Ground-state bootstrap of coupled anharmonic modes

On the whole of ℝ², with ħ = 1, H = ½(p_x² + p_y²) + V and
  V = −0.5x² + x⁴ + 0.5y² + y⁴ − x²y − 0.5x²y² + 0.5xy.
Bound the ground energy E₀ on both sides.

Bounds, including derived ones, are rounded outwards (lower ones down, upper ones up). Widths, growth factors and percentages come from the printed numbers, and keep two significant digits.

The partial derivatives of V are
  V_x = 4x³ − xy² − 2xy − x + 0.5y
  V_y = −x²y + 4y³ − x² + 0.5x + y
Stationarity, ⟨[H, O]⟩ = 0, gives
  O = xp_x: ⟨p_x²⟩ = 4⟨x⁴⟩ − ⟨x²y²⟩ − 2⟨x²y⟩ − ⟨x²⟩ + 0.5⟨xy⟩
  O = yp_y: ⟨p_y²⟩ = −⟨x²y²⟩ + 4⟨y⁴⟩ − ⟨x²y⟩ + 0.5⟨xy⟩ + ⟨y²⟩
  O = p_x: 4⟨x³⟩ − ⟨xy²⟩ − 2⟨xy⟩ − ⟨x⟩ + 0.5⟨y⟩ = 0
  O = p_y: −⟨x²y⟩ + 4⟨y³⟩ − ⟨x²⟩ + 0.5⟨x⟩ + ⟨y⟩ = 0
So E₀ = ⟨ε⟩, with ε = 3x⁴ − 1.5x²y² + 3y⁴ − 2.5x²y − x² + xy + y².

Every state has ⟨O†O⟩ ≥ 0, and the ground state also has ⟨O†[H, O]⟩ ≥ 0, as O cannot lower its energy. For O = ∂_x + W, with a polynomial W, these are ⟨P⟩ ≥ 0 and ⟨N⟩ ≥ 0, where
  P = xV_x + W² − W_x, N = ½V_xx − 2WV_x + 0.5|∇W|², and likewise in the other variables.

From below:
  O = ∂_x + 0.9x + 0.3y − 0.1y²: P₁ = 4x⁴ − x²y² + 0.01y⁴ − 2x²y − 0.18xy² − 0.06y³ − 0.19x² + 1.04xy + 0.09y² − 0.9
  O = ∂_y + 0.2 + 0.2x + 1.3y − 0.8x² + 0.4y²: P₂ = 0.64x⁴ − 1.64x²y² + 4.16y⁴ − 0.32x³ − 3.08x²y + 0.16xy² + 1.04y³ − 0.28x² + 1.02xy + 2.85y² + 0.08x − 0.28y − 1.26
  ε − 0.5P₁ − 0.5P₂ = 0.68x⁴ − 0.18x²y² + 0.915y⁴ + 0.16x³ + 0.04x²y + 0.01xy² − 0.49y³ − 0.765x² − 0.03xy − 0.47y² − 0.04x + 0.14y + 1.08
This equals 0.67 + vᵀGv, where the positive pivots of G's Gaussian elimination show that it is a sum of squares:
  v = (y², x², y, x, 1), G = [0.915, −0.09, −0.245, 0.005, −0.28; −0.09, 0.68, 0.02, 0.08, −0.41; −0.245, 0.02, 0.09, −0.015, 0.07; 0.005, 0.08, −0.015, 0.055, −0.02; −0.28, −0.41, 0.07, −0.02, 0.41], pivots ≈ 0.92, 0.67, 0.024, 0.038, 0.013
Hence E₀ ≥ 0.67.

From above:
  O = ∂_x + 3.2x + 0.1y: N₃ = −25.6x⁴ − 0.8x³y + 6.4x²y² + 0.2xy³ + 12.8x²y + 0.4xy² + 12.4x² − 3xy − 0.6y² − y + 4.625
  O = ∂_y + 0.1x + 3y: N₄ = 0.2x³y + 6x²y² − 0.8xy³ − 24y⁴ + 0.2x³ + 6x²y − 0.6x² − 3.2xy + 5.005
  −ε − 0.13N₃ − 0.16N₄ + 0.01V_x = 0.328x⁴ + 0.072x³y − 0.292x²y² + 0.102xy³ + 0.84y⁴ + 0.008x³ − 0.124x²y − 0.062xy² − 0.516x² − 0.118xy − 0.922y² − 0.01x + 0.135y − 1.40205
This equals −2.15 + vᵀGv:
  v = (y², xy, x², y, x, 1), G = [0.84, 0.051, −0.16, 0, −0.012, −0.48; 0.051, 0.028, 0.036, −0.019, −0.0042, −0.072; −0.16, 0.036, 0.328, −0.0578, 0.004, −0.27; 0, −0.019, −0.0578, 0.038, 0.013, 0.0675; −0.012, −0.0042, 0.004, 0.013, 0.024, −0.005; −0.48, −0.072, −0.27, 0.0675, −0.005, 0.74795], pivots ≈ 0.84, 0.025, 0.21, 0.021, 0.017, 0.019
Hence E₀ ≤ 2.15.

Give weight 1 to x and y and weight 2 to each momentum. Both conditions, for all O up to a total weight, and stationarity, for products of two such O, form a semidefinite program in the moments. Its least and greatest ⟨H⟩ bound E₀, and its duals are checked exactly. The width between the bounds is relative to the zero-point energy, E₀ − min V ≈ 1.58.

constraints | free moments | lower | upper | width | seconds
⟨V⟩ with position moments only | 14 | −0.3509 | none | — | 0.02
weight 2, without ⟨O†[H, O]⟩ ≥ 0 | 11 | 0.74 | none | — | 0.02
weight 2 (8 operators) | 17 | 0.74 | 1.99 | 0.79 | 0.03
weight 3 (16 operators) | 35 | 1.2246 | 1.319 | 0.060 | 0.1
weight 4 (30 operators) | 52 | 1.233719 | 1.2364 | 0.0017 | 0.5
weight 5 (50 operators) | 85 | 1.23379553 | 1.2338046 | 5.7×10⁻⁶ | 3
weight 6 (80 operators) | 115 | 1.23379584 | 1.23379593 | 5.7×10⁻⁸ | 12

Trial states give E₀ ≤ 1.258 (Hartree product) and E₀ ≤ 1.23379586 (44 oscillator states a variable). The bootstrap's upper bound passes the first at weight 4.

With constraints left out at weight 4, each bound's distance from the opposite end of the best interval, [1.23379584, 1.23379586], grows by the factor in brackets:

restriction | lower | upper
momenta appear in no product | 1.214 (×260) | 1.94 (×270)
no product of two momenta | 1.23320 (×7.8) | 1.2370 (×1.2)
⟨O†O⟩ only to weight 3 | 1.2272 (×86) | 1.274 (×15)
no O of weight 4 acts on x | 1.2276 (×81) | 1.298 (×25)
no O of weight 4 acts on y | 1.2310 (×36) | 1.269 (×14)

The same constraints bound other means. The further columns are uncertified.

mean of | certified at weight 4 | a loose optimum at weight 2, without ⟨O†[H, O]⟩ ≥ 0 | Hartree product state
x | [−0.0574, −0.0538] | −0.059 | −0.026
y | [0.1150, 0.1167] | 0.13 | 0.10
x² | [0.3654, 0.3697] | 0.62 | 0.35
y² | [0.2849, 0.2861] | 0.39 | 0.28
xy | [−0.0445, −0.0432] | −0.13 | −0.0027
x⁴ | [0.3486, 0.3512] | 0.39 | 0.32
p_x² | [0.7501, 0.7530] | 0.43 | 0.75

The covariance of x and y is in [−0.0384, −0.0365], so they are anticorrelated. A Gaussian with variances 0.32 and 0.26, centred at (−0.02, 0.09), gives E₀ ≤ 1.2961, above the best upper bound by 3.9% of the zero-point energy. The harmonic approximation min V + ½Σω, with min V ≈ −0.351 and ω ≈ 1.54, 3.04, gives 1.939, which is provably too high.